Raising a lower bound with T1 and T2 operators, a few at a time: one C=N bond and one unpaired electron of the methyleneamidogen radical with its C–N bond stretched to 1.35 Å

The methyleneamidogen radical (CH₂N, SMILES C=[N]), with its C–N bond stretched from 1.21 to 1.35 Å. It lies in the yz plane. We keep 5 electrons in 5 localized ROHF/6-31G orbitals of the doublet, and freeze the other 10. Filled in the mean field: 1 = σ(C–N), 2 = πx(C–N). Half filled: 3 = py(N). Empty: 4 = πx*(C–N), 5 = σ*(C–N).

Let a_p and b_p remove an up and a down electron from orbital p, and E_pq = a_p†a_q + b_p†b_q. Then H = Σ h_pq E_pq + ½ Σ (pq|rs) (E_pq E_rs − δ_qr E_ps) is defined by these rounded integrals, with h_pq = h_qp and (pq|rs) = (qp|rs) = (rs|pq). Any others are set to zero. That can drop small repulsion integrals. With that and the rounding, this H is only a model of the active space. Energies are in millihartree.
h11 = −3341, h22 = −2389, h33 = −2483, h44 = −2173, h55 = −2082, h15 = 235, h24 = 254
(11|11) = 789, (11|22) = 537, (11|33) = 561, (11|44) = 543, (11|55) = 703, (22|22) = 477, (22|33) = 469, (22|44) = 491, (22|55) = 516, (33|33) = 657, (33|44) = 476, (33|55) = 542, (44|44) = 529, (44|55) = 544, (55|55) = 679
(12|12) = 58, (13|13) = 46, (14|14) = 26, (15|15) = 169, (23|23) = 18, (24|24) = 162, (25|25) = 27, (34|34) = 17, (35|35) = 29, (45|45) = 39
(11|15) = −49, (11|24) = −40, (22|15) = −32, (22|24) = −41, (33|15) = −139, (33|24) = −146, (44|15) = −18, (44|24) = −21, (55|15) = −38, (55|24) = −30
(12|14) = −4, (12|45) = 43, (13|35) = −33, (14|25) = 26, (15|24) = 127, (23|34) = −17

E₀ is the lowest energy of this finite-basis H for N↑ = 3 up and N↓ = 2 down electrons. Write u_p = a_p†a_p and d_p = b_p†b_p for the occupations. ⟨H⟩ is linear in the moments, the expectation values of normal-ordered products, which make up the reduced density matrices (RDMs). As H is real, we can take the state to be real, so that a product and its adjoint have the same moment. Minimizing ⟨H⟩ over all values of the moments that meet a chosen set of necessary conditions is a semidefinite program, and gives a lower bound (the variational 2-RDM method, or bootstrap).

The N-representability conditions that we impose are:
- Sum rules: ⟨(N↑ − 3)X⟩ = ⟨(N↓ − 2)X⟩ = 0, where X is 1, a_p†a_q or b_p†b_q.
- The square O†O has ⟨O†O⟩ ≥ 0 for every real combination O of the operators in a chosen basis, so that their moment matrix ⟨A†B⟩ is positive semidefinite. It has a block for each way of changing N↑ and N↓: a†a (with b†b and 1), a†b, b†a, aa, ba, bb, a†a†, a†b†, b†b†, a, b, a† and b†. Complete blocks give the P (pair), Q (hole pair) and G (particle–hole) conditions.

For a cubic operator O, the three-body terms cancel in the anticommutator {O†, O} = O†O + OO†, which we take as its square. So ⟨{O†, O}⟩ ≥ 0 is one more condition on the same moments (Erdahl). Cubic operators in the basis get blocks of their own, with entries ⟨{A†, B}⟩. The blocks are a†aa (with b†ba), b†bb (with a†ba), a†bb and b†aa, which if complete give the T2 condition, and aaa, baa, bba and bbb, which give T1.

This H is small enough to diagonalize, so we do that first. To make a trial state, we take the main kets of the exact lowest state, and optimize and round their amplitudes. This trial state, which we don't normalize, gives an upper bound. In its kets, pq creates the singlet pair a_p†b_q† + a_q†b_p†, pp creates a_p†b_p†, and a lone p creates a_p†.
ψ = 500|11 22 3⟩ − 115|11 44 3⟩ − 54|11 34 2⟩ − 32|22 55 3⟩ − 22|11 24 3⟩ + 19|13 22 5⟩ − 16|15 24 3⟩ + 15|12 45 3⟩ + 12|44 55 3⟩ + 9|15 22 3⟩ − 8|11 55 3⟩ − 6|22 44 3⟩ − 5|13 44 5⟩ + 4|34 55 2⟩ + 2|24 55 3⟩
Its energy is U ≈ −8726.172, and its correlation energy, counted from its first ket, is 77. The orbitals hold 1.98, 1.87, 1.00, 0.13 and 0.02 electrons. By the gap we mean U minus the lower bound, and by a gain or loss a rise or fall of the lower bound. We also use E₀ to judge our progress and decide when to stop.

We start with every linear and quadratic operator in the basis. The bound is then −8729.048.

At each step we look for single operators or small groups that would rule out the current minimizer, and shortlist them, mainly by cheap estimates that use ψ. We try each candidate by solving again, and keep the one that raises the bound most per operator. Those that we show or work through are picked afterwards: the winner, and a sample that favours large gains and violations. Choices are made before rounding, and ties or very near ties are broken arbitrarily. Gains, losses and computed bounds follow from the rounded gaps, so a very small gain or loss shows as zero. Moments, matrix entries, weights and other diagnostics are each rounded from unrounded values, so they can disagree in the last digits, or show as zero when small. Numbers are computed in floating point unless they are called proved. Proved bounds are rounded outwards, and the windows between them come from the printed numbers, as do percentages. By the minimizer we mean the optimal moments, taken near their analytic centre if they aren't unique.

Step 1. The gap is 2.876. We try 20 candidates, and show 6.
Gains from some candidates: b4†a5a1 → 0.001; b1a3a1, b3a5a1 and b5a5a3 → 0.302; b1a5a1 → 0.033; b3a5a1 and b5a5a3 → 0.244; b3b1a1 and b5b1a3 → 0.236; b5b1a1 → 0.005.
A larger group can help where its members can't. So when progress is slow, we may also add many of a block's operators at once, and repeatedly drop those that the certificate needs least. Of the groups along the way that are small enough for one step (never over 14) and keep over 15% of the gain that the pruning starts with, we take the one that gains most per operator. Blocks that are hardly violated or lack fewer than four operators are left out. A dash means that the operators added gain too little to be worth pruning, or that pruning left no such group. In blocks a†aa and b†bb the pruning starts from only 64 of the missing operators.
block | lowest eigenvalue if complete | missing operators | gain from all | group left by pruning | its gain | per operator
a†aa | −0.0056 | 175 | 2.654 | u2a5, u3a5, u4a5, b1†b4a2, b1†b2a4, d1a5, b2†b5a2, b5†b4a4, d5a5 | 0.179 | 0.020
b†bb | −0.0052 | 175 | 2.659 | u1b1, a2†b2a1, u2b1, u2b5, u3b1, a4†b4a1, a4†b5a2, u4b1, a5†b2a4, u5b1, d2b1, b4†b5b2, d5b1 | 0.225 | 0.017
a†bb | −0.0030 | 50 | 1.163 | a2†b2b1, a3†b5b3, a4†b4b1, a5†b5b1 | 0.306 | 0.077
b†aa | −0.0029 | 50 | 1.144 | b1†a5a1, b1†a4a2, b2†a2a1, b2†a4a1, b2†a5a1, b2†a5a2, b2†a5a4, b3†a3a1, b3†a5a3, b4†a2a1, b4†a4a1, b4†a5a4, b5†a5a1, b5†a5a4 | 0.816 | 0.058
baa | −0.0033 | 50 | 1.742 | b1a2a1, b5a2a1, b5a4a1, b2a5a1, b2a4a2, b1a5a2, b5a5a2, b1a5a4 | 0.553 | 0.069
bba | −0.0030 | 50 | 1.732 | b5b1a1, b5b4a1, b4b1a2, b5b1a2, b4b2a2, b5b2a2, b2b1a4, b5b1a4, b5b4a4, b2b1a5 | 0.766 | 0.077
We keep b3a5a1 and b5a5a3.

The dual solution is a certificate: it writes ⟨H⟩ as the bound plus nonnegative terms, such as weighted squares. A term's slack is its value in ψ, so the slacks add up to the gap and show where the bound, or ψ, falls short. In a tight certificate, an operator's square can therefore have a large weight only if the operator nearly annihilates ψ. A certificate's split into squares isn't unique, so squares that we quote in different places can come from different splits.

Step 2. The gap is 2.632. We try 24 candidates, and show 10.
Slack in each block or other part of the certificate, leaving out any that rounds to zero: a†a 1.84, a†b 0.23, b†a 0.09, ba 0.13, bb 0.10, a†a† 0.06, a†b† 0.11, baa 0.07.
(a) The minimizer has ⟨u5d1⟩ = 0.0042 (0.0052 in ψ) and ⟨u1u5⟩ = 0.0019 (0.0025 in ψ). For A = b1a5a1,
⟨{A†, A}⟩ = 1 − ⟨u1⟩ − ⟨u5⟩ − ⟨d1⟩ + ⟨u1u5⟩ + ⟨u1d1⟩ + ⟨u5d1⟩ = −0.0007
So O = A has ⟨{O†, O}⟩ = −0.00070, against 0.00037 in ψ.
Adding b1a5a1 gains 0.043.
(b) The minimizer has ⟨u5d5⟩ = 0.0069 (0.0046 in ψ) and ⟨a3†b1†b3a5⟩ = 0.045 (0.037 in ψ; coefficient −66 in ⟨H⟩, counting every term with this moment). For A = a5†b5b1, B = a4†b4b1 and C = a3†b5b3,
⟨{A†, A}⟩ = ⟨u5⟩ − ⟨u5d1⟩ − ⟨u5d5⟩ + ⟨d1d5⟩ = 0.0016
⟨{A†, B}⟩ = −⟨a4†b5†b4a5⟩ = −0.0037, ⟨{B†, B}⟩ = ⟨u4⟩ − ⟨u4d1⟩ − ⟨u4d4⟩ + ⟨d1d4⟩ = 0.012
⟨{A†, C}⟩ = −⟨a3†b1†b3a5⟩ = −0.045, ⟨{B†, C}⟩ = 0, ⟨{C†, C}⟩ = ⟨u3⟩ − ⟨u3d3⟩ − ⟨u3d5⟩ + ⟨d3d5⟩ = 0.98
So O = A + 0.3B + 0.05C has ⟨{O†, O}⟩ = −0.0016, against 0.00072 in ψ.
Adding a3†b5b3, a4†b4b1 and a5†b5b1 gains 0.093, though none of them helps alone.
(c) The minimizer has ⟨u3d5⟩ = 0.0088 (0.0101 in ψ). For A = b5b1a3 and B = b3b1a1,
⟨{A†, A}⟩ = 1 − ⟨u3⟩ − ⟨d1⟩ − ⟨d5⟩ + ⟨u3d1⟩ + ⟨u3d5⟩ + ⟨d1d5⟩ = 0.0004
⟨{A†, B}⟩ = ⟨a1†b3†b5a3⟩ = 0.0072, ⟨{B†, B}⟩ = 1 − ⟨u1⟩ − ⟨d1⟩ − ⟨d3⟩ + ⟨u1d1⟩ + ⟨u1d3⟩ + ⟨d1d3⟩ = 0.019
So O = A − 0.3B has ⟨{O†, O}⟩ = −0.0022, against 0.00059 in ψ.
Adding b3b1a1 and b5b1a3 gains 0.170, though neither helps alone.
Gains from other candidates: a1†b3a3 → 0.009; a4†b5b1 → 0.023; b1a3a1 → 0.058; b2a3a2 → 0.010; b4a4a2 → 0.001; b2a4a3 → 0.011; b3b1a1, b5b1a3 and b5b3a5 → 0.251.
We keep b3b1a1 and b5b1a3. The new certificate has b3b1a1 in the square of b5b1a3 − 0.35 b3b1a1, with weight 126.

Step 3. The gap is 2.462. We try 27 candidates, and show 6.
(a) The minimizer has ⟨u3d1⟩ = 0.974 (0.978 in ψ). For A = b5b1a3, B = b3b1a1 and C = b5b3a5,
⟨{A†, A}⟩ = 1 − ⟨u3⟩ − ⟨d1⟩ − ⟨d5⟩ + ⟨u3d1⟩ + ⟨u3d5⟩ + ⟨d1d5⟩ = 0.00227
⟨{A†, B}⟩ = ⟨a1†b3†b5a3⟩ = 0.0065, ⟨{B†, B}⟩ = 1 − ⟨u1⟩ − ⟨d1⟩ − ⟨d3⟩ + ⟨u1d1⟩ + ⟨u1d3⟩ + ⟨d1d3⟩ = 0.019
⟨{A†, C}⟩ = ⟨a3†b1†b3a5⟩ = 0.046, ⟨{B†, C}⟩ = −⟨a1†b1†b5a5⟩ = 0.072, ⟨{C†, C}⟩ = 1 − ⟨u5⟩ − ⟨d3⟩ − ⟨d5⟩ + ⟨u5d3⟩ + ⟨u5d5⟩ + ⟨d3d5⟩ = 0.97
So O = A − 0.2B − 0.03C has ⟨{O†, O}⟩ = −0.00059, against 0.00034 in ψ.
Adding b5b3a5 gains 0.081.
(b) The minimizer has ⟨u5d1⟩ = 0.0042 (0.0052 in ψ) and ⟨u5⟩ = 0.0126 (0.0118 in ψ). For A = b1a5a1,
⟨{A†, A}⟩ = 1 − ⟨u1⟩ − ⟨u5⟩ − ⟨d1⟩ + ⟨u1u5⟩ + ⟨u1d1⟩ + ⟨u5d1⟩ = −0.00065
So O = A has ⟨{O†, O}⟩ = −0.00065, against 0.00037 in ψ.
Adding b1a5a1 gains 0.036.
(c) The minimizer has ⟨d3⟩ = 0.016 (0.012 in ψ). For A = b3a5a1, B = b5a5a3 and C = b1a3a1,
⟨{A†, A}⟩ = 1 − ⟨u1⟩ − ⟨u5⟩ − ⟨d3⟩ + ⟨u1u5⟩ + ⟨u1d3⟩ + ⟨u5d3⟩ = 0.00217
⟨{A†, B}⟩ = ⟨a1†b3†b5a3⟩ = 0.0065, ⟨{B†, B}⟩ = 1 − ⟨u3⟩ − ⟨u5⟩ − ⟨d5⟩ + ⟨u3u5⟩ + ⟨u3d5⟩ + ⟨u5d5⟩ = 0.020
⟨{A†, C}⟩ = ⟨a3†b1†b3a5⟩ = 0.046, ⟨{B†, C}⟩ = −⟨a1†b1†b5a5⟩ = 0.072, ⟨{C†, C}⟩ = 1 − ⟨u1⟩ − ⟨u3⟩ − ⟨d1⟩ + ⟨u1u3⟩ + ⟨u1d1⟩ + ⟨u3d1⟩ = 0.97
So O = A − 0.2B − 0.03C has ⟨{O†, O}⟩ = −0.00065, against 0.00024 in ψ.
Adding b1a3a1 gains 0.096.
Gains from other candidates: b4a4a2 → 0.000; b5a4a2, b4a5a2 and b2a5a4 → 0.047; b3b2a3 → 0.000.
We keep b1a3a1, which takes three electrons from σ(C–N) and py(N). To see why b3a5a1 and b1a3a1 go together, note that b3a5a1|13 22 5⟩ = b1a3a1|11 22 3⟩. These kets have amplitudes 19 and 500 in ψ, so they cancel in b3a5a1 − 0.038 b1a3a1. Its square averages to 0.0010 in ψ, against 0.0024 for b3a5a1 alone. The new certificate has b1a3a1 in the square of b3a5a1 − 0.23 b5a5a3 − 0.03 b1a3a1, with weight 191, and its cross terms with b1a3a1 supply −10 of the coefficient −66 of ⟨a3†b1†b3a5⟩ in ⟨H⟩.

Step 4. The gap is 2.366. We try 44 candidates, and show 4.
Gains from some candidates: b1a5a1 → 0.023; b4a4a2 → 0.001; b5a4a2, b4a5a2 and b2a5a4 → 0.049; b5b3a5 → 0.061.
We again add many operators at once and prune them. In blocks a†aa and b†bb the pruning starts from only 64 of the missing operators.
block | lowest eigenvalue if complete | missing operators | gain from all | group left by pruning | its gain | per operator
a†aa | −0.0043 | 175 | 2.144 | a1†a4a2, a2†a4a1, u2a5, a4†a5a2, b1†b4a2, b1†b2a4, d1a5, b2†b5a2, b2†b1a4, b4†b5a4, b4†b2a5, d4a5 | 0.243 | 0.020
b†bb | −0.0042 | 175 | 2.149 | – | – | –
a†bb | −0.0026 | 50 | 0.675 | a2†b2b1, a2†b5b4, a3†b5b3, a4†b4b1, a4†b5b2, a5†b5b1, a5†b4b2 | 0.320 | 0.046
b†aa | −0.0023 | 50 | 0.670 | b1†a5a1, b1†a4a2, b2†a4a1, b2†a5a2, b2†a5a4, b3†a3a1, b4†a2a1, b4†a5a4 | 0.234 | 0.029
baa | −0.0024 | 47 | 1.271 | b2a2a1, b5a2a1, b1a4a1, b4a4a1, b2a5a1, b4a5a1, b2a4a2, b1a5a2, b4a5a2, b1a5a4, b2a5a4, b5a5a4 | 0.417 | 0.035
bba | −0.0025 | 48 | 1.361 | b2b1a2, b5b1a2, b5b4a2, b4b1a4, b5b2a4, b2b1a5, b5b1a5 | 0.333 | 0.048
We keep b5b3a5, which takes three electrons from py(N) and σ*(C–N).

Step 5. The gap is 2.305. We try 43 candidates, and show 7.
Terms with most slack, taking at most one from each block: the square of b2†b4 + 0.98 a2†a4 + 0.89 b1†b5 + 0.87 a1†a5 + … with weight 206 has 0.8.
Gains from some candidates: a2†b2a1, a5†b5a1, a5†b4a2, a5†b2a4 and b5†b4b2 → 0.039; a2†b2b1, a3†b5b3, a4†b4b1, a4†b5b2 and a5†b5b1 → 0.141; b1a5a1 → 0.024; b5a5a1, b5a4a2, b4a5a2 and b2a5a4 → 0.091; b5a4a2, b4a5a2 and b2a5a4 → 0.061; b2b1a1, b5b2a1, b5b1a4, b2b1a5 and b4b1a5 → 0.059; b4b2a1, b4b1a2, b5b4a2, b4b1a4 and b5b2a4 → 0.054.
We again add many operators at once and prune them. In blocks a†aa and b†bb the pruning starts from only 64 of the missing operators.
block | lowest eigenvalue if complete | missing operators | gain from all | group left by pruning | its gain | per operator
a†aa | −0.0042 | 175 | 2.083 | u1a5, a1†a4a2, b1†b4a2, b1†b2a4, d1a5, b2†b5a2, b2†b1a4, b4†b5a4 | 0.132 | 0.017
b†bb | −0.0040 | 175 | 2.088 | u2b2, a2†b4a4, u3b2, a4†b4a2, u4b2, a4†b1a5, a5†b4a1, a5†b5a2, d1b2, b4†b5b1, d4b2, b5†b4b1, d5b2 | 0.189 | 0.015
a†bb | −0.0025 | 50 | 0.632 | a2†b2b1, a2†b5b4, a3†b5b3, a4†b4b1, a4†b5b2, a5†b5b1, a5†b4b2 | 0.310 | 0.044
b†aa | −0.0023 | 50 | 0.627 | b1†a5a1, b1†a4a2, b2†a4a1, b2†a5a2, b2†a5a4, b3†a3a1, b4†a2a1, b4†a5a4 | 0.235 | 0.029
baa | −0.0024 | 47 | 1.287 | b4a2a1, b2a4a1, b4a4a1, b5a4a1, b1a5a1, b5a5a1, b5a4a2, b2a5a2, b4a5a2, b1a5a4, b2a5a4, b4a5a4, b5a5a4 | 0.737 | 0.057
bba | −0.0024 | 47 | 1.300 | b5b1a1, b4b2a1, b5b2a1, b2b1a2, b5b4a2, b2b1a4, b4b1a4, b5b2a4, b2b1a5, b5b1a5 | 0.322 | 0.032
We keep b4a2a1, b2a4a1, b4a4a1, b5a4a1, b1a5a1, b5a5a1, b5a4a2, b2a5a2, b4a5a2, b1a5a4, b2a5a4, b4a5a4 and b5a5a4.

In tables, O combines the new operators, and perhaps some already in the basis, so that its square has a negative average at the minimizer.

Step 6. The gap is 1.568. We try 30 candidates, and show 7.
Slack by part: a†a 0.87, a†b 0.15, b†a 0.04, ba 0.04, bb 0.04, a†a† 0.07, a†b† 0.07, baa 0.22, bba 0.07.
The off-diagonal moments that lower the minimizer's energy most, relative to ψ, are ⟨a1†b1†b5a5⟩ = −0.070 (−0.065 in ψ; coefficient 338 in ⟨H⟩), ⟨a2†b2†b4a4⟩ = −0.2164 (−0.2130 in ψ; coefficient 324 in ⟨H⟩), ⟨b1†b2†b5b4⟩ = 0.034 (0.030 in ψ; coefficient −202 in ⟨H⟩) and ⟨u3a2†a4⟩ = −0.0529 (−0.0552 in ψ; coefficient −258 in ⟨H⟩).
For A = b5b1a3, B = b3b1a1, C = b4b2a3 and D = b5b3a5,
⟨{A†, A}⟩ = 1 − ⟨u3⟩ − ⟨d1⟩ − ⟨d5⟩ + ⟨u3d1⟩ + ⟨u3d5⟩ + ⟨d1d5⟩ = 0.002800
⟨{A†, B}⟩ = ⟨a1†b3†b5a3⟩ = 0.006576, ⟨{B†, B}⟩ = 1 − ⟨u1⟩ − ⟨d1⟩ − ⟨d3⟩ + ⟨u1d1⟩ + ⟨u1d3⟩ + ⟨d1d3⟩ = 0.01739
⟨{A†, C}⟩ = ⟨b1†b5†b4b2⟩ = −0.00081, ⟨{B†, C}⟩ = 0, ⟨{C†, C}⟩ = 1 − ⟨u3⟩ − ⟨d2⟩ − ⟨d4⟩ + ⟨u3d2⟩ + ⟨u3d4⟩ + ⟨d2d4⟩ = 0.013
⟨{A†, D}⟩ = ⟨a3†b1†b3a5⟩ = 0.04103, ⟨{B†, D}⟩ = −⟨a1†b1†b5a5⟩ = 0.0696, ⟨{C†, D}⟩ = 0, ⟨{D†, D}⟩ = 1 − ⟨u5⟩ − ⟨d3⟩ − ⟨d5⟩ + ⟨u5d3⟩ + ⟨u5d5⟩ + ⟨d3d5⟩ = 0.970
So O = A − 0.3B + 0.06C − 0.02D has ⟨{O†, O}⟩ = −0.000049, against 0.00022 in ψ.
Adding b4b2a3 gains 0.012.
Other candidates:
add | O | ⟨{O†, O}⟩ | in ψ | gain
b2a2a1 | b4a4a1 + 0.9 b4a5a2 + 0.3 b2a5a4 + 0.17 b2a2a1 | −0.00095 | 0.00010 | 0.080
b3a4a2 | b3a5a1 − 0.3 b5a5a3 + 0.06 b3a4a2 − 0.02 b1a3a1 | −0.000053 | 0.00012 | 0.008
b3a4a3 | b3a4a3 | −0.00020 | 0 | 0.006
b3a5a3 | b3a5a3 − 0.9 b5a5a1 − 0.2 b2a5a4 | −0.0010 | 0.00023 | 0.068
b5b1a1, b4b1a2 | b5b1a1 + 0.1 b4b1a2 | −0.00059 | 0.00016 | 0.048
b5b1a1, b4b1a2, b3b1a3 | b5b1a1 − 0.3 b3b1a3 + 0.1 b4b1a2 | −0.00087 | 0.00016 | 0.084
We keep b2a2a1, which takes three electrons from σ(C–N) and πx(C–N). Note that b4a4a1|11 44 3⟩ = b2a2a1|11 22 3⟩. These kets have amplitudes −115 and 500 in ψ, so they cancel in b4a4a1 + 0.23 b2a2a1. Its square averages to 0.0034 in ψ, against 0.053 for b4a4a1 alone. The new certificate has b2a2a1 in the square of b5a5a1 + 0.75 b4a4a1 + 0.57 b4a5a2 + 0.17 b2a2a1 + …, with weight 105, and its cross terms with b2a2a1 supply 35 of the coefficient 54 of ⟨a2†b2†b5a5⟩ in ⟨H⟩.

Step 7. The gap is 1.488. We try 29 candidates, and show 9.
Terms with most slack: the square of a1†a5 + 0.69 b1†b5 + 0.36 a2†a4 + 0.35 + … with weight 679 has 0.44; the square of b4a2a1 + 0.8 b1a5a1 + 0.77 b2a5a2 + 0.6 b2a4a1 + … with weight 118 has 0.10.
(a) The minimizer has ⟨u1d3⟩ = 0.0145 (0.0121 in ψ). For A = a1†b3a3,
⟨{A†, A}⟩ = ⟨u1⟩ − ⟨u1u3⟩ − ⟨u1d3⟩ + ⟨u3d3⟩ = −0.00008
So O = A has ⟨{O†, O}⟩ = −0.000080, against 0 in ψ.
Adding a1†b3a3 gains 0.000.
(b) The minimizer has ⟨d1d3⟩ = 0.0129 (0.0107 in ψ). For A = b1†b3a3,
⟨{A†, A}⟩ = ⟨d1⟩ − ⟨u3d1⟩ + ⟨u3d3⟩ − ⟨d1d3⟩ = −0.00056
So O = A has ⟨{O†, O}⟩ = −0.00056, against 0 in ψ.
Adding b1†b3a3 gains 0.020.
(c) The minimizer has ⟨u5⟩ = 0.0128 (0.0118 in ψ) and ⟨d3⟩ = 0.0149 (0.0122 in ψ). For A = b1a5a1, B = b3a3a1, C = b5a5a1 and D = b2a4a1,
⟨{A†, A}⟩ = 1 − ⟨u1⟩ − ⟨u5⟩ − ⟨d1⟩ + ⟨u1u5⟩ + ⟨u1d1⟩ + ⟨u5d1⟩ = 0.00054
⟨{A†, B}⟩ = ⟨a3†b3†b1a5⟩ = 0.00038, ⟨{B†, B}⟩ = 1 − ⟨u1⟩ − ⟨u3⟩ − ⟨d3⟩ + ⟨u1u3⟩ + ⟨u1d3⟩ + ⟨u3d3⟩ = 0.00109
⟨{A†, C}⟩ = −⟨b1†b5⟩ + ⟨u1b1†b5⟩ + ⟨u5b1†b5⟩ = −0.00004, ⟨{B†, C}⟩ = ⟨a3†b3†b5a5⟩ = −0.00043, ⟨{C†, C}⟩ = 1 − ⟨u1⟩ − ⟨u5⟩ − ⟨d5⟩ + ⟨u1u5⟩ + ⟨u1d5⟩ + ⟨u5d5⟩ = 0.00040
⟨{A†, D}⟩ = ⟨a4†b2†b1a5⟩ = −0.00182, ⟨{B†, D}⟩ = ⟨a3†b3†b2a4⟩ = 0.0009, ⟨{C†, D}⟩ = ⟨a4†b2†b5a5⟩ = 0.0007, ⟨{D†, D}⟩ = 1 − ⟨u1⟩ − ⟨u4⟩ − ⟨d2⟩ + ⟨u1u4⟩ + ⟨u1d2⟩ + ⟨u4d2⟩ = 0.0090
So O = A − 0.7B − 0.7C + 0.3D has ⟨{O†, O}⟩ = −0.00058, against 0.00013 in ψ.
Adding b3a3a1 gains 0.068.
Gains from other candidates: b5a2a1 → 0.020; b3a4a3 → 0.013; b1a5a3 → 0.009; b3a5a3 → 0.069; b5b1a1 → 0.019; b5b1a1 and b4b2a1 → 0.061.
We keep b3a5a3, which takes three electrons from py(N) and σ*(C–N).

Step 8. The gap is 1.419. We try 30 candidates, and show 12.
(a) The minimizer has ⟨d1d3⟩ = 0.0128 (0.0107 in ψ). For A = b1†b3a3,
⟨{A†, A}⟩ = ⟨d1⟩ − ⟨u3d1⟩ + ⟨u3d3⟩ − ⟨d1d3⟩ = −0.00055
So O = A has ⟨{O†, O}⟩ = −0.00055, against 0 in ψ.
Adding b1†b3a3 gains 0.017.
(b) The minimizer has ⟨u1d2⟩ = 0.922 (0.925 in ψ) and ⟨u4⟩ = 0.0698 (0.0672 in ψ). For A = b2a5a2, B = b2a4a1, C = b1a4a2 and D = b4a5a4,
⟨{A†, A}⟩ = 1 − ⟨u2⟩ − ⟨u5⟩ − ⟨d2⟩ + ⟨u2u5⟩ + ⟨u2d2⟩ + ⟨u5d2⟩ = 0.05522
⟨{A†, B}⟩ = ⟨a1†a4†a5a2⟩ = −0.01766, ⟨{B†, B}⟩ = 1 − ⟨u1⟩ − ⟨u4⟩ − ⟨d2⟩ + ⟨u1u4⟩ + ⟨u1d2⟩ + ⟨u4d2⟩ = 0.00877
⟨{A†, C}⟩ = ⟨a4†b1†b2a5⟩ = −0.01263, ⟨{B†, C}⟩ = ⟨a1†b2†b1a2⟩ = 0.00384, ⟨{C†, C}⟩ = 1 − ⟨u2⟩ − ⟨u4⟩ − ⟨d1⟩ + ⟨u2u4⟩ + ⟨u2d1⟩ + ⟨u4d1⟩ = 0.01280
⟨{A†, D}⟩ = ⟨a2†b2†b4a4⟩ = −0.21552, ⟨{B†, D}⟩ = −⟨a1†b2†b4a5⟩ = 0.05820, ⟨{C†, D}⟩ = −⟨a2†b1†b4a5⟩ = 0.02903, ⟨{D†, D}⟩ = 1 − ⟨u4⟩ − ⟨u5⟩ − ⟨d4⟩ + ⟨u4u5⟩ + ⟨u4d4⟩ + ⟨u5d4⟩ = 0.9163
So O = A + 0.6B + 0.4C + 0.18D has ⟨{O†, O}⟩ = −0.00018, against 0.00024 in ψ.
Adding b1a4a2 gains 0.048.
Gains from other candidates: a1†b3a3 → 0.003; a2†b3a3 → 0.001; b3a3a1 → 0.027; b2a5a1 → 0.003; b4a4a2 → 0.019; b3a4a3 → 0.026; b5b1a1 → 0.009; b5b2a1 and b5b1a2 → 0.054; b3b2a2 → 0.009; b3b2a3 → 0.000.
We keep b1a4a2, which takes three electrons from σ(C–N), πx(C–N) and πx*(C–N). Since b1a4a2 takes an electron from the nearly empty πx*(C–N), and its adjoint puts an electron into the nearly full σ(C–N), both nearly annihilate ψ, and its square averages to only 0.012 there. The new certificate has b1a4a2 in the square of b1a5a1 + 0.97 b4a2a1 + 0.91 b2a5a2 + 0.22 b1a4a2 + …, with weight 90, and its cross terms with b1a4a2 supply 37 of the coefficient 86 of ⟨a4†b1†b2a5⟩ in ⟨H⟩.

Step 9. The gap is 1.371. We try 29 candidates, and show 9.
add | O | ⟨{O†, O}⟩ | in ψ | gain
b1†b3a3 | b1†b3a3 | −0.00052 | 0 | 0.015
a1†b3a3 | a1†b3a3 | −0.00023 | 0 | 0.003
b1a4a1 | b1a5a4 + 0.58 b5a4a1 − 0.03 b1a4a1 + 0.03 b5a5a4 | −0.000041 | 0.000035 | 0.008
b4a5a1 | b4a5a1 + 0.9 b1a5a4 | −0.00076 | 0.00041 | 0.079
b3a4a2 | b3a5a1 − 0.3 b5a5a3 + 0.07 b3a4a2 − 0.02 b1a3a1 | −0.000061 | 0.00012 | 0.007
b1a5a2 | b1a5a4 + 0.6 b5a4a1 + 0.3 b1a5a2 + 0.05 b5a5a4 | −0.00025 | 0.000056 | 0.021
b4a4a3 | b3a5a1 − 0.3 b5a5a3 + 0.03 b4a4a3 − 0.02 b1a3a1 | −0.000050 | 0.00013 | 0.006
b5b2a1, b5b1a2 | b5b1a2 − 0.5 b5b2a1 | −0.0013 | 0.00019 | 0.084
b4b2a3 | b5b1a3 − 0.3 b3b1a1 + 0.07 b4b2a3 − 0.02 b5b3a5 | −0.000046 | 0.00022 | 0.015
We keep b4a5a1, which takes three electrons from σ(C–N), πx*(C–N) and σ*(C–N). Since b4a5a1 takes an electron from the nearly empty σ*(C–N), and its adjoint puts an electron into the nearly full σ(C–N), both nearly annihilate ψ, and its square averages to only 0.0017 there. The new certificate has b4a5a1 in the square of b1a5a4 + 0.5 b4a5a1 + 0.32 b5a4a1 + 0.03 b5a5a4, with weight 241, and its cross terms with b4a5a1 supply all of the coefficient 78 of ⟨a4†b5†b4a5⟩ in ⟨H⟩.

Step 10. The gap is 1.292. We try 48 candidates, and show 11.
(a) The minimizer has ⟨d1d3⟩ = 0.0122 (0.0107 in ψ) and ⟨d3d5⟩ = 0.0007 (0.0001 in ψ). For A = b3†b5b1, B = a3†b1a1 and C = a3†b5a5,
⟨{A†, A}⟩ = ⟨d3⟩ − ⟨d1d3⟩ + ⟨d1d5⟩ − ⟨d3d5⟩ = 0.0019
⟨{A†, B}⟩ = −⟨a1†b3†b5a3⟩ = −0.0063, ⟨{B†, B}⟩ = ⟨u3⟩ − ⟨u1u3⟩ + ⟨u1d1⟩ − ⟨u3d1⟩ = 0.016
⟨{A†, C}⟩ = ⟨a3†b1†b3a5⟩ = 0.039, ⟨{B†, C}⟩ = ⟨a1†b1†b5a5⟩ = −0.068, ⟨{C†, C}⟩ = ⟨u3⟩ − ⟨u3u5⟩ − ⟨u3d5⟩ + ⟨u5d5⟩ = 0.97
So O = A + 0.3B − 0.02C has ⟨{O†, O}⟩ = −0.00080, against 0.00027 in ψ.
Adding a3†b1a1, a3†b5a5 and b3†b5b1 gains 0.081, though none of them helps alone.
(b) The minimizer has ⟨u4⟩ = 0.0696 (0.0672 in ψ). For A = b1a5a4, B = b4a4a2, C = b5a4a1 and D = b5a5a4,
⟨{A†, A}⟩ = 1 − ⟨u4⟩ − ⟨u5⟩ − ⟨d1⟩ + ⟨u4u5⟩ + ⟨u4d1⟩ + ⟨u5d1⟩ = 0.00261
⟨{A†, B}⟩ = −⟨a2†b4†b1a5⟩ = 0.00079, ⟨{B†, B}⟩ = 1 − ⟨u2⟩ − ⟨u4⟩ − ⟨d4⟩ + ⟨u2u4⟩ + ⟨u2d4⟩ + ⟨u4d4⟩ = 0.00064
⟨{A†, C}⟩ = −⟨a1†b5†b1a5⟩ = −0.00360, ⟨{B†, C}⟩ = ⟨a1†b5†b4a2⟩ = −0.00189, ⟨{C†, C}⟩ = 1 − ⟨u1⟩ − ⟨u4⟩ − ⟨d5⟩ + ⟨u1u4⟩ + ⟨u1d5⟩ + ⟨u4d5⟩ = 0.00722
⟨{A†, D}⟩ = −⟨b1†b5⟩ + ⟨u4b1†b5⟩ + ⟨u5b1†b5⟩ = −0.0153, ⟨{B†, D}⟩ = −⟨a2†b4†b5a5⟩ = 0.0012, ⟨{C†, D}⟩ = ⟨a1†a5⟩ − ⟨u4a1†a5⟩ − ⟨d5a1†a5⟩ = −0.0212, ⟨{D†, D}⟩ = 1 − ⟨u4⟩ − ⟨u5⟩ − ⟨d5⟩ + ⟨u4u5⟩ + ⟨u4d5⟩ + ⟨u5d5⟩ = 0.92
So O = A + 0.9B + 0.8C + 0.03D has ⟨{O†, O}⟩ = −0.00035, against 0.00017 in ψ.
Adding b4a4a2 gains 0.034.
Gains from other candidates: a3†b1a1 and b3†b5b1 → 0.039; b5a2a1 → 0.032; b1a4a1 → 0.013; b3a4a2 → 0.010; b5b1a1, b2b1a2 and b4b1a2 → 0.078; b5b1a1 and b4b1a2 → 0.045; b5b2a1 and b5b1a2 → 0.063; b5b2a1, b5b1a2 and b5b1a4 → 0.080; b4b2a3 → 0.019.
We keep b4a4a2, which takes three electrons from πx(C–N) and πx*(C–N).

Step 11. The gap is 1.258. We try 31 candidates, and show 10.
add | O | ⟨{O†, O}⟩ | in ψ | gain
a3†b1a1, a3†b5a5, b3†b5b1 | b3†b5b1 + 0.3 a3†b1a1 − 0.02 a3†b5a5 | −0.00071 | 0.00027 | 0.067
b1a2a1 | b1a5a4 + 0.6 b5a4a1 + 0.5 b4a4a2 + 0.4 b4a5a1 + 0.03 b5a5a4 + 0.01 b1a2a1 | −0.000061 | 0.00015 | 0.010
b5a2a1 | b1a5a4 + 0.6 b5a4a1 − 0.5 b5a2a1 + 0.05 b5a5a4 | −0.00017 | 0.00023 | 0.019
b2a3a2 | b3a5a1 − 0.3 b5a5a3 − 0.02 b1a3a1 + 0.006 b2a3a2 | −0.000033 | 0.00015 | 0.005
b3a4a3 | b3a4a3 | −0.00035 | 0 | 0.018
b5b2a1, b5b1a2 | b5b1a2 − 0.5 b5b2a1 | −0.00095 | 0.00019 | 0.067
b3b2a2 | b5b1a3 − 0.3 b3b1a1 + 0.03 b3b2a2 − 0.02 b5b3a5 | −0.000038 | 0.00023 | 0.011
b3b2a2, b4b3a4 | b5b1a3 + 0.5 b3b2a2 − 0.3 b3b1a1 − 0.11 b4b3a4 − 0.03 b5b3a5 | −0.00041 | 0.00010 | 0.080
b4b2a3 | b5b1a3 − 0.3 b3b1a1 + 0.1 b4b2a3 − 0.02 b5b3a5 | −0.000053 | 0.00023 | 0.018
b4b2a3, b4b3a4 | b5b1a3 + 0.6 b4b2a3 − 0.2 b3b1a1 − 0.06 b4b3a4 − 0.02 b5b3a5 | −0.00037 | 0.000042 | 0.097
We keep b4b2a3 and b4b3a4. Note that (b4b2a3)†|11 34 2⟩ = −(b4b3a4)†|11 22 3⟩. These kets have amplitudes −54 and 500 in ψ, so they cancel in the adjoint of b4b2a3 − 0.11 b4b3a4. Its square averages to 0.00091 in ψ, against 0.012 for b4b2a3 alone. The new certificate has b4b3a4 in the square of b5b1a3 + 0.42 b4b2a3 − 0.23 b3b1a1 − 0.05 b4b3a4 + …, with weight 363, and its cross terms with b4b3a4 supply −14 of the coefficient −34 of ⟨a3†b2†b3a4⟩ in ⟨H⟩.

Step 12. The gap is 1.161. We try 44 candidates, and show 7.
Slack by part: a†a 0.73, a†b 0.16, b†a 0.04, ba 0.02, a†a† 0.02, a†b† 0.08, baa 0.10, bba 0.01.
add | O | ⟨{O†, O}⟩ | in ψ | gain
a1†b3a3 | a1†b3a3 | −0.00012 | 0 | 0.001
a3†b5b3, a4†b4b1, a5†b5b1 | a5†b5b1 + 0.3 a4†b4b1 + 0.04 a3†b5b3 | −0.00022 | 0.00059 | 0.005
b1a4a1 | b1a5a4 + 0.5 b4a5a1 + 0.4 b5a4a1 + 0.3 b4a4a2 − 0.04 b1a4a1 + 0.03 b5a5a4 | −0.000073 | 0.000050 | 0.014
b3a4a3 | b3a4a3 | −0.00040 | 0 | 0.025
b4a4a3 | b3a5a1 − 0.27 b5a5a3 + 0.03 b4a4a3 − 0.02 b1a3a1 | −0.000036 | 0.00013 | 0.004
b5b2a1, b5b1a2 | b5b1a2 − 0.5 b5b2a1 | −0.00091 | 0.00019 | 0.065
b3b2a2 | b4b2a3 − 0.5 b3b2a2 + 0.1 b3b1a1 | −0.00026 | 0.00019 | 0.023
We keep b5b2a1 and b5b1a2.

Step 13. The gap is 1.096. We try 48 candidates, and show 10.
(a) The minimizer has ⟨u4d1⟩ = 0.0646 (0.0629 in ψ). For A = b1†a4a3, B = b5†a3a2 and C = b4†a3a1,
⟨{A†, A}⟩ = ⟨d1⟩ + ⟨u3u4⟩ − ⟨u3d1⟩ − ⟨u4d1⟩ = 0.00380
⟨{A†, B}⟩ = ⟨a2†b1†b5a4⟩ = −0.0599, ⟨{B†, B}⟩ = ⟨d5⟩ + ⟨u2u3⟩ − ⟨u2d5⟩ − ⟨u3d5⟩ = 0.923
⟨{A†, C}⟩ = ⟨a1†b1†b4a4⟩ = −0.011, ⟨{B†, C}⟩ = −⟨a1†b5†b4a2⟩ = 0.00, ⟨{C†, C}⟩ = ⟨d4⟩ + ⟨u1u3⟩ − ⟨u1d4⟩ − ⟨u3d4⟩ = 0.92
So O = A + 0.06B + 0.01C has ⟨{O†, O}⟩ = −0.00019, against 0.00040 in ψ.
Adding b1†a4a3, b4†a3a1 and b5†a3a2 gains 0.004, though none of them helps alone.
(b) The minimizer has ⟨a2†b3†b4a3⟩ = 0.0255 (0.0240 in ψ; coefficient −34 in ⟨H⟩). For A = b4b2a3, B = b3b2a2, C = b3b1a1 and D = b4b3a4,
⟨{A†, A}⟩ = 1 − ⟨u3⟩ − ⟨d2⟩ − ⟨d4⟩ + ⟨u3d2⟩ + ⟨u3d4⟩ + ⟨d2d4⟩ = 0.01259
⟨{A†, B}⟩ = ⟨a2†b3†b4a3⟩ = 0.02554, ⟨{B†, B}⟩ = 1 − ⟨u2⟩ − ⟨d2⟩ − ⟨d3⟩ + ⟨u2d2⟩ + ⟨u2d3⟩ + ⟨d2d3⟩ = 0.05137
⟨{A†, C}⟩ = 0, ⟨{B†, C}⟩ = ⟨a1†b1†b2a2⟩ = 0.0034, ⟨{C†, C}⟩ = 1 − ⟨u1⟩ − ⟨d1⟩ − ⟨d3⟩ + ⟨u1d1⟩ + ⟨u1d3⟩ + ⟨d1d3⟩ = 0.016
⟨{A†, D}⟩ = ⟨a3†b2†b3a4⟩ = 0.1049, ⟨{B†, D}⟩ = −⟨a2†b2†b4a4⟩ = 0.2154, ⟨{C†, D}⟩ = −⟨a1†b1†b4a4⟩ = 0.011, ⟨{D†, D}⟩ = 1 − ⟨u4⟩ − ⟨d3⟩ − ⟨d4⟩ + ⟨u4d3⟩ + ⟨u4d4⟩ + ⟨d3d4⟩ = 0.920
So O = A − 0.8B + 0.1C + 0.08D has ⟨{O†, O}⟩ = −0.00050, against 0.00015 in ψ.
Adding b3b2a2 gains 0.031.
Gains from other candidates: a3†b1a1, a3†b5a1 and b3†b5b1 → 0.007; b1†a4a3, b3†a5a4 and b5†a3a2 → 0.002; b5a2a1 → 0.012; b3a3a1 → 0.018; b1a4a1 → 0.015; b5b3a1 → 0.015; b5b1a4 → 0.012; b5b1a4 and b5b2a5 → 0.024.
We keep b3b2a2, which takes three electrons from πx(C–N) and py(N). Note that (b3b2a2)†|11 44 3⟩ = −(b4b3a4)†|11 22 3⟩. These kets have amplitudes −115 and 500 in ψ, so they cancel in the adjoint of b3b2a2 − 0.23 b4b3a4. Its square averages to 0.0015 in ψ, against 0.051 for b3b2a2 alone. The new certificate has b3b2a2 in the square of b5b1a3 + 0.83 b3b2a2 − 0.5 b4b2a3 − 0.14 b4b3a4 + …, with weight 72.

Step 14. The gap is 1.065. We try 49 candidates, and show 6.
Gains from some candidates: b1†b3a3 → 0.000; b1†a4a3, b4†a3a1 and b5†a3a2 → 0.011; b1a2a1, b5a2a1 and b1a5a2 → 0.061; b5a2a1 and b2a5a1 → 0.023; b5b3a1 and b3b1a5 → 0.034; b5b1a4 and b5b2a5 → 0.030.
We again add many operators at once and prune them. In blocks a†aa and b†bb the pruning starts from only 64 of the missing operators.
block | lowest eigenvalue if complete | missing operators | gain from all | group left by pruning | its gain | per operator
a†aa | −0.0012 | 175 | 0.846 | u2a5, u3a5, u4a5, d1a5, d2a5, d4a5, b5†b4a4, d5a5 | 0.018 | 0.0023
b†bb | −0.0012 | 175 | 0.848 | – | – | –
a†bb | −0.00083 | 50 | 0.161 | a2†b2b1, a3†b5b3, a4†b4b1, a5†b5b1 | 0.050 | 0.013
b†aa | −0.00058 | 50 | 0.057 | b1†a2a1, b1†a4a1, b1†a4a3, b1†a5a4, b2†a4a2, b3†a3a2, b3†a4a3, b4†a4a2, b5†a2a1, b5†a4a1, b5†a3a2, b5†a5a2 | 0.028 | 0.0023
baa | −0.00080 | 29 | 0.199 | b1a2a1, b5a2a1, b1a4a1, b2a5a1, b2a4a2, b1a5a2, b5a5a2 | 0.129 | 0.018
bba | −0.00083 | 42 | 0.379 | b2b1a1, b4b1a1, b5b4a1, b5b1a4, b2b1a5, b4b1a5, b5b2a5, b5b4a5 | 0.191 | 0.024
We keep b2b1a1, b4b1a1, b5b4a1, b5b1a4, b2b1a5, b4b1a5, b5b2a5 and b5b4a5.

Step 15. The gap is 0.874. We try 30 candidates, and show 8.
Terms with most slack: the square of a1†a5 + 0.75 b1†b5 + 0.33 a2†a4 + 0.28 b2†b4 + … with weight 723 has 0.39.
add | O | ⟨{O†, O}⟩ | in ψ | gain
a1†b3a3 | a1†b3a3 | −0.000034 | 0 | 0.001
b1a4a1, b2a4a2, b1a5a2 | b1a5a4 + 0.7 b1a5a2 + 0.6 b5a4a1 − 0.5 b2a4a2 + 0.16 b1a4a1 + 0.08 b5a5a4 | −0.0013 | 0.00037 | 0.038
b2a4a2 | b2a4a2 + 0.8 b4a4a2 − 0.4 b1a5a4 − 0.02 b5a5a4 | −0.00064 | 0.000072 | 0.014
b3a4a2 | b3a5a1 − 0.3 b5a5a3 + 0.06 b3a4a2 − 0.02 b1a3a1 | −0.000040 | 0.00012 | 0.005
b1a5a2 | b1a5a4 + 0.6 b5a4a1 + 0.3 b1a5a2 + 0.05 b5a5a4 | −0.00042 | 0.000056 | 0.029
b1a5a3 | b3a5a1 − 0.3 b5a5a3 + 0.2 b1a5a3 − 0.03 b1a3a1 | −0.00017 | 0.00037 | 0.012
b5b3a1, b3b1a5 | b5b1a3 + 0.6 b5b3a1 + 0.6 b3b1a5 − 0.3 b3b1a1 − 0.04 b5b3a5 | −0.0010 | 0.00075 | 0.044
b4b2a2 | b4b2a2 + 0.2 b5b2a1 | −0.00014 | 0.000028 | 0.020
We keep b1a5a2, which takes three electrons from σ(C–N), πx(C–N) and σ*(C–N).

Step 16. The gap is 0.845. We try 34 candidates, and show 6.
add | O | ⟨{O†, O}⟩ | in ψ | gain
a1†b3a3 | a1†b3a3 | −0.000057 | 0 | 0.000
b1†a4a3, b4†a3a1, b5†a3a2 | b1†a4a3 + 0.07 b5†a3a2 + 0.01 b4†a3a1 | −0.00027 | 0.00044 | 0.006
b5a3a1, b1a5a3 | b3a5a1 + 0.5 b1a5a3 + 0.4 b5a3a1 − 0.3 b5a5a3 − 0.04 b1a3a1 | −0.00080 | 0.00050 | 0.026
b2a4a2 | b2a4a2 + 0.7 b4a4a2 − 0.4 b1a5a4 − 0.02 b5a5a4 | −0.00057 | 0.000086 | 0.009
b5b3a1, b3b1a5 | b5b1a3 + 0.6 b5b3a1 + 0.5 b3b1a5 − 0.3 b3b1a1 − 0.04 b5b3a5 | −0.00082 | 0.00069 | 0.037
b4b2a2 | b4b2a2 + 0.4 b4b1a5 + 0.2 b5b2a1 + 0.1 b5b2a5 + 0.02 b2b1a1 | −0.00023 | 0.00014 | 0.014
We keep b5b3a1 and b3b1a5. The new certificate has b5b3a1 in the square of b5b1a3 + 0.46 b3b2a2 − 0.28 b3b1a1 + 0.12 b5b3a1 + …, with weight 220, and its cross terms with b5b3a1 supply 51 of the coefficient 92 of ⟨a1†b3†b1a3⟩ in ⟨H⟩.

Steps 17 to 21, showing only what we keep:
step | gap | add | O | ⟨{O†, O}⟩ | in ψ | gain
17 | 0.808 | b3b2a3, b4b3a3 | b4b3a3 + 0.7 b3b2a3 | −0.00060 | 0 | 0.023
18 | 0.785 | b4b2a2 | b4b2a2 + 0.2 b5b2a1 | −0.00016 | 0.000028 | 0.012
19 | 0.773 | b1†a5a1, b2†a4a1, b2†a5a2, b3†a3a1, b4†a5a4 | b1†a5a1 + 0.5 b2†a5a2 − 0.3 b4†a5a4 + 0.1 b2†a4a1 + 0.05 b3†a3a1 | −0.00029 | 0.00018 | 0.051
20 | 0.722 | b2a4a2 | b2a4a2 + 0.2 b1a5a2 | −0.00018 | 0.000027 | 0.011
21 | 0.711 | b3b2a4 | b4b2a3 − 0.8 b3b2a2 + 0.2 b3b2a4 + 0.1 b3b1a1 + 0.06 b4b3a4 | −0.00018 | 0.00015 | 0.010

At steps 8, 13, 15, 17 and 19 we also tried adding many operators at once and pruning them, but got no better small group. With 50 operators added, the bound is −8726.873 and the gap is 0.701. We stop here, after trying two more steps and undoing them, because they gain little per operator. The first one's best candidate, b4b2a4, would gain only 0.007. Adding many operators at once and pruning them gives no better small group.

Gains from completing one block: a†aa → 0.487; b†bb → 0.492; a†bb → 0.061; b†aa → 0.021; aaa → 0.000; baa → 0.039; bba → 0.082; bbb → 0.000.
Completing every cubic block would leave a gap of 0.117.

To see which of the first 18 choices still matter, we take each out of the final basis in turn:
operators | gain when added | loss if removed now
b3a5a1, b5a5a3 | 0.244 | 0.001
b3b1a1, b5b1a3 | 0.170 | 0.229
b1a3a1 | 0.096 | 0.001
b5b3a5 | 0.061 | 0.147
b4a2a1, b2a4a1, b4a4a1, b5a4a1, b1a5a1, b5a5a1, b5a4a2, b2a5a2, b4a5a2, b1a5a4, b2a5a4, b4a5a4, b5a5a4 | 0.737 | 0.768
b2a2a1 | 0.080 | 0.072
b3a5a3 | 0.069 | 0.007
b1a4a2 | 0.048 | 0.010
b4a5a1 | 0.079 | 0.004
b4a4a2 | 0.034 | 0.001
b4b2a3, b4b3a4 | 0.097 | 0.117
b5b2a1, b5b1a2 | 0.065 | 0.227
b3b2a2 | 0.031 | 0.061
b2b1a1, b4b1a1, b5b4a1, b5b1a4, b2b1a5, b4b1a5, b5b2a5, b5b4a5 | 0.191 | 0.260
b1a5a2 | 0.029 | 0.011
b5b3a1, b3b1a5 | 0.037 | 0.029
b3b2a3, b4b3a3 | 0.023 | 0.017
b4b2a2 | 0.012 | 0.023

A cheaper search takes the candidate with the highest score per operator at each step, without trying the others. Let −v be the lowest eigenvalue that the candidate's block would have at the minimizer, and s the average in ψ of that eigenvector's square. From the same start, each score picks up to 19 operators, and stops sooner if it finds no candidate that fits. These are its picks, and the gap after each:
By the violation v: b3b1a1 and b5b1a3 → 2.640; b3a5a1 and b5a5a3 → 2.462; b1a3a1 → 2.366; b1a5a1 → 2.343; b2a4a1 → 2.312; b5a4a2, b4a5a2 and b2a5a4 → 2.261; b4a2a1 and b2a5a2 → 2.163; b4a4a1 → 2.121; b4a5a4 → 1.968; b2a2a1 → 1.906; b4a5a1 and b1a5a4 → 1.719; b1a4a2 → 1.626; b5a5a1 → 1.553.
By the relative violation v/(v + s): b2†b3a3 → 2.876; b4†b3a3 → 2.875; b5†b3a3 → 2.875; b4b3a3 → 2.875; b3b2a3 → 2.875; a1†b3a3 → 2.875; b3a4a3 → 2.875; b4b2a4 → 2.860; a4†b3a3 → 2.860; b4b1a5 → 2.839; b1a5a1 → 2.818; b2a4a1 → 2.801; b3a3a2 → 2.801; b4a2a1 → 2.785; b3a5a3 → 2.784; b5a5a1 → 2.739; a5†b3a3 → 2.739; b2a2a1 → 2.712; b4a5a2 → 2.696.
By their product v²/(v + s): b3b1a1 and b5b1a3 → 2.640; b3a5a1 and b5a5a3 → 2.462; b5a4a2, b4a5a2 and b2a5a4 → 2.415; b5a5a1 → 2.374; b1a3a1 → 2.285; b3a4a3 → 2.279; b2a2a1, b4a2a1 and b2a5a2 → 2.255; b4a4a1 → 2.143; b3a5a3 → 2.115; b1a5a1 → 2.063; b4b3a3 → 2.045; b3b2a3 → 1.988; b4a5a4 → 1.894.
The search above, which also added many operators at once and pruned them, left 1.568 after 19 operators.

The sum-of-squares certificate for the conditions that we chose, rounded to rational numbers and verified in exact arithmetic, proves E₀ ≥ −8726.873. These are some of its main squares:
weight | operator | slack
393 | b5b1a2 + 0.53 b5b2a1 + 0.27 b4b2a2 + 0.26 b4b1a1 + … | 0.01
368 | b1†a5a1 + 0.43 b2†a5a2 − 0.26 b4†a5a4 + 0.04 b3†a3a1 + … | 0.01
217 | b5b1a3 + 0.71 b3b2a2 − 0.31 b4b2a3 − 0.3 b3b1a1 + … | 0.02
152 | b5b1a4 + 0.73 b4b1a5 − 0.39 b4b3a3 − 0.35 b3b2a3 + … | 0.001
121 | b4a5a2 + 0.9 b4a4a1 + 0.51 b2a5a4 − 0.47 b5a4a2 + … | 0.02
35 | b2a4a1 + 0.8 b2a5a2 + 0.74 b2a5a4 − 0.67 b4a2a1 + … | 0.002
Note that b1†a5a1|13 22 5⟩ = −b3†a3a1|11 22 3⟩. These kets have amplitudes 19 and 500 in ψ, so they cancel in b1†a5a1 + 0.038 b3†a3a1. Its square averages to 0.0017 in ψ, against 0.0031 for b1†a5a1 alone.

With the trial state, we have proved −8726.873 ≤ E₀ ≤ −8726.171, a window of 0.702, or 0.91% of ψ's correlation energy. Our earlier diagonalization gave E₀ ≈ −8726.205, so the lower bound is off by 0.668 and the upper by 0.034.